The monomer–dimer gas on a three-dimensional net with coordination 5

The infinite net has sites A, B, C and D in each cell (r₁,r₂,r₃). The bonds are A–B, A–C, A–C(1,0,0), A–C(0,0,−1), A–D(1,−1,0), B–C(0,1,0), B–D, B–D(1,0,0), B–D(0,0,−1), C–D and their translates, where a bare letter means cell 0. Dimers cover bonds, no two sharing a site, with activity z = 1. Bound the pressure p = lim (ln Z)/N per site.

Bounds are rounded outwards (lower ones down, upper ones up). Gaps and percentages come from the printed numbers.

By Heilmann–Lieb the matching polynomial's roots are real, with squares x ≤ 4(5 − 1) = 16. So p is the mean of g(x) = ½ ln(1 + x), whose derivatives alternate in sign. By Godsil, ⟨xᵏ⟩ counts closed walks of length 2k on the tree of self-avoiding paths.

From any site, the paths of 1, 2, … steps number 5, 20, 80, 310, 1210, and the closed walks of 2, 4, … steps 5, 5² + 5×4 = 45, 5³ + 2×5×20 + 5×4² + 80 = 485, then 5715 and 71045.
With five rings of 4 bonds per cell, the mean first departs from that on the tree of all non-reversing paths at k = 4: 5725 − 8×5/4 = 5715.

For k = 0, 1, …, the moments mₖ = ⟨xᵏ⟩ begin 1, 5, 45, 485, 5715, 71045, 915339, 12099197. The means of (16 − x)xᵏ begin 11, 35, 235, 2045, 20395, 221381.

A Gauss, Radau or Lobatto rule replaces the spectrum by a few weighted nodes with the same moments up to order K, fixing none, one or both ends of x's range as nodes. The others are the roots of a polynomial that is orthogonal under the weight which vanishes at those ends. The rule integrates a Hermite interpolant of g, whose remainder has one sign, so rules with a node at 0 give lower bounds and the others upper bounds.
K = 1: Lobatto gives (11/16) g(0) + (5/16) g(16), so p ≥ 0.442.
   Gauss gives g(5), so p ≤ 0.896.
K = 2: Radau gives (4/9) g(0) + (5/9) g(9), so p ≥ 0.639.
   Radau gives (121/141) g(35/11) + (20/141) g(16) ≈ 0.614 + 0.201, so p ≤ 0.815.
K = 3: Lobatto gives (17/47) g(0) + (343/611) g(47/7) + (1/13) g(16) ≈ 0 + 0.573 + 0.109, so p ≥ 0.682.
   Gauss, from the roots of x² − 13x + 20, gives 0.6590 g((13 − √89)/2) + 0.3410 g((13 + √89)/2) ≈ 0.337 + 0.427, so p ≤ 0.764.
K = 4: Radau, from the roots of 8x² − 135x + 439, gives (124/439) g(0) + 0.48927 g(4.398) + 0.22827 g(12.48) ≈ 0 + 0.412 + 0.297, so p ≥ 0.709.
   Radau, from the roots of 136x² − 1427x + 1635, gives 0.5707 g(1.309) + 0.38379 g(9.1836) + 0.04552 g(16) ≈ 0.2388 + 0.4453 + 0.0645, so p ≤ 0.749.
K = 5: Lobatto, from the roots of 109x² − 1555x + 4072, gives 0.2453 g(0) + 0.44966 g(3.4558) + 0.2764 g(10.81) + 0.02863 g(16) ≈ 0 + 0.3359 + 0.3412 + 0.0406, so p ≥ 0.717.
   Gauss, from the roots of 62x³ − 1290x² + 6571x − 4875, gives 0.4722 g(0.8911) + 0.3663 g(6.653) + 0.1615 g(13.26) ≈ 0.150 + 0.373 + 0.215, so p ≤ 0.738.
K = 6: Radau, from the roots of 1625x³ − 40087x² + 278140x − 472196, gives 0.2060 g(0) + 0.3921 g(2.519) + 0.2821 g(8.376) + 0.11975 g(13.774) ≈ 0 + 0.2467 + 0.3157 + 0.1612, so p ≥ 0.723.
   Radau, from the roots of 39955x³ − 724621x² + 3115012x − 1858860, gives 0.4219 g(0.7092) + 0.3533 g(5.501) + 0.2062 g(11.93) + 0.01861 g(16) ≈ 0.1131 + 0.3307 + 0.2639 + 0.0264, so p ≤ 0.735.

Gaps are relative to the last row's midpoint, p ≈ 0.729, and some odd K are skipped.
K | p ≥ | p ≤ | gap/p
6 | 0.723 | 0.735 | 1.6%
7 | 0.7256 | 0.7313 | 0.78%
8 | 0.7271 | 0.7302 | 0.43%
10 | 0.72819 | 0.72910 | 0.12%
12 | 0.72848 | 0.72877 | 0.040%
These rules and 12 exact moments took 0.9 s. The Mayer series begins 5/2 − 45/4 + 485/6 − 5715/8 ≈ −642.3, with growing terms. Over a range of z, K = 8 gives:
z | p ≥ | p ≤
1/4 | 0.344499 | 0.344537
1/2 | 0.51659 | 0.51706
1 | 0.7271 | 0.7302
2 | 0.968 | 0.980
4 | 1.230 | 1.262
10 | 1.596 | 1.671

The covered share of the sites is ρ = ⟨zx/(1 + zx)⟩. Its derivatives in x alternate too, and the rules without the top node are Padé approximants. These are the first few.
ρ ≤ 5z/(1 + 5z) ≤ 0.8334
ρ ≥ 5z/(1 + 9z) = 0.5000
ρ ≤ (5z + 20z²)/(1 + 13z + 20z²) ≤ 0.7353
ρ ≥ (40z + 315z²)/(8 + 135z + 439z²) ≥ 0.6099
ρ ≤ (310z + 3660z² + 4875z³)/(62 + 1290z + 6571z² + 4875z³) ≤ 0.6912
K = 12 gives 0.6620 ≤ ρ ≤ 0.6639. The Bethe approximation, which ignores rings, gives p ≈ 0.72784, and that lies 0.088% of p below the lower bound. As z → ∞, the upper rule for ½⟨ln x⟩ puts the entropy of close-packed dimers at most 0.4451 per site, where the Brègman–Kahn–Lovász bound ln(5!)/10 is 0.4788.